Smearing bounds for an electron gas in two bands

Point charges Z fill space on a rigid background of charge density −3/(4πr_s³), with Coulomb forces, in Hartree units. We bound the ground-state energy per particle, ε, at r_s = 0.15, 0.6, 15 and 40.

Species | Fixed share | Z | Principal masses | Statistics
A | 0.1 | 1 | 1, 1, 5 | Fermi, six flavours
B | 0.9 | 1 | 8, 8, 160 | Fermi, four flavours

Bounds are rounded outwards (lower ones down, upper ones up) unless marked ≈, and each species' trial energy is rounded up. Gaps come from the printed numbers.

Following Lieb and Narnhofer, smear each charge over a radius R, with a share Q(y) of it within yR. By Newton's theorem that lowers the repulsion, and with the self-energies Z²α/R added the electrostatic energy is positive. Here α = (1 + ∫₀¹Q²/y² dy)/2. The background costs ZβR²/(2r_s³) more, with β = ∫₀¹y² dQ. The best R = r_s∛(Zα/β) bounds the potential energy by −cZ^(5/3)/r_s, where c = (3/2)∛(α²β).

(a) The density ∝ (1 + y²)(1 − y⁴)/y has Q = (12/11)y² + (6/11)y⁴ − (4/11)y⁶ − (3/11)y⁸, so Q²/y² = (144/121)y² + (144/121)y⁴ − (60/121)y⁶ − (120/121)y⁸ − (20/121)y¹⁰ + (24/121)y¹² + (9/121)y¹⁴. Then 2α = 1 + 48/121 + 144/605 − 60/847 − 40/363 − 20/1331 + 24/1573 + 3/605 = 2650496/1816815, and β = 6/11 + 4/11 − 3/11 − 12/55 = 23/55. So ∛(α/β) = 1.204 and c ≤ 0.9090.

(b) The density ∝ y²(1 + 3y³)(1 − y³) has Q = (44/39)y⁵ + (55/39)y⁸ − (20/13)y¹¹, so Q²/y² = (1936/1521)y⁸ + (4840/1521)y¹¹ − (2255/1521)y¹⁴ − (2200/507)y¹⁷ + (400/169)y²⁰. Then 2α = 1 + 1936/13689 + 1210/4563 − 451/4563 − 1100/4563 + 400/3549 = 113014/95823, and β = 220/273 + 44/39 − 220/169 = 748/1183. So ∛(α/β) = 0.9770 and c ≤ 0.9054.

(c) The density ∝ y(1 + 5y²)(1 − y²) has Q = (6/7)y⁴ + (16/7)y⁶ − (15/7)y⁸, so Q²/y² = (36/49)y⁶ + (192/49)y⁸ + (76/49)y¹⁰ − (480/49)y¹² + (225/49)y¹⁴. Then 2α = 1 + 36/343 + 64/147 + 76/539 − 480/637 + 15/49 = 181568/147147, and β = 4/7 + 12/7 − 12/7 = 4/7. So ∛(α/β) = 1.026 and c ≤ 0.9021.

The uniform ball has α = β = 3/5 and c = 9/10, the best of these. Ideal Fermi seas, with the masses' geometric mean, bound the kinetic energy by (0.1 × 0.066928 + 0.9 × 0.029880)/r_s² ≈ 0.033585/r_s². From above, fermions take the best of a Fermi sea, a polarized one and a polarized determinant of Gaussians on a bcc lattice. The species are either mixed but independent, or apart in neutral domains, and the table has each one's energy per particle.

r_s | 0.15 | 0.6 | 15 | 40
ε ≥, (a) | −4.568 | −1.422 | −0.06046 | −0.02271
ε ≥, (b) | −4.544 | −1.416 | −0.06022 | −0.02262
ε ≥, (c) | −4.522 | −1.411 | −0.06000 | −0.02254
ε ≥, uniform balls | −4.508 | −1.407 | −0.05986 | −0.02248
A mixed | 2.045 (sea) | −0.046 (sea) | −0.02073 (crystal) | −0.00878 (crystal)
B mixed | −0.632 (sea) | −0.569 (polarized) | −0.05050 (crystal) | −0.01998 (crystal)
ε ≤, mixed | −0.364 | −0.516 | −0.04752 | −0.01886
A apart | 11.802 (sea) | 0.362 (sea) | −0.03766 (crystal) | −0.01730 (crystal)
B apart | −0.606 (sea) | −0.581 (polarized) | −0.05217 (crystal) | −0.02066 (crystal)
ε ≤, apart | 0.635 | −0.486 | −0.05071 | −0.02032
best gap/(0.9/r_s) | 69% | 59% | 15% | 9.6%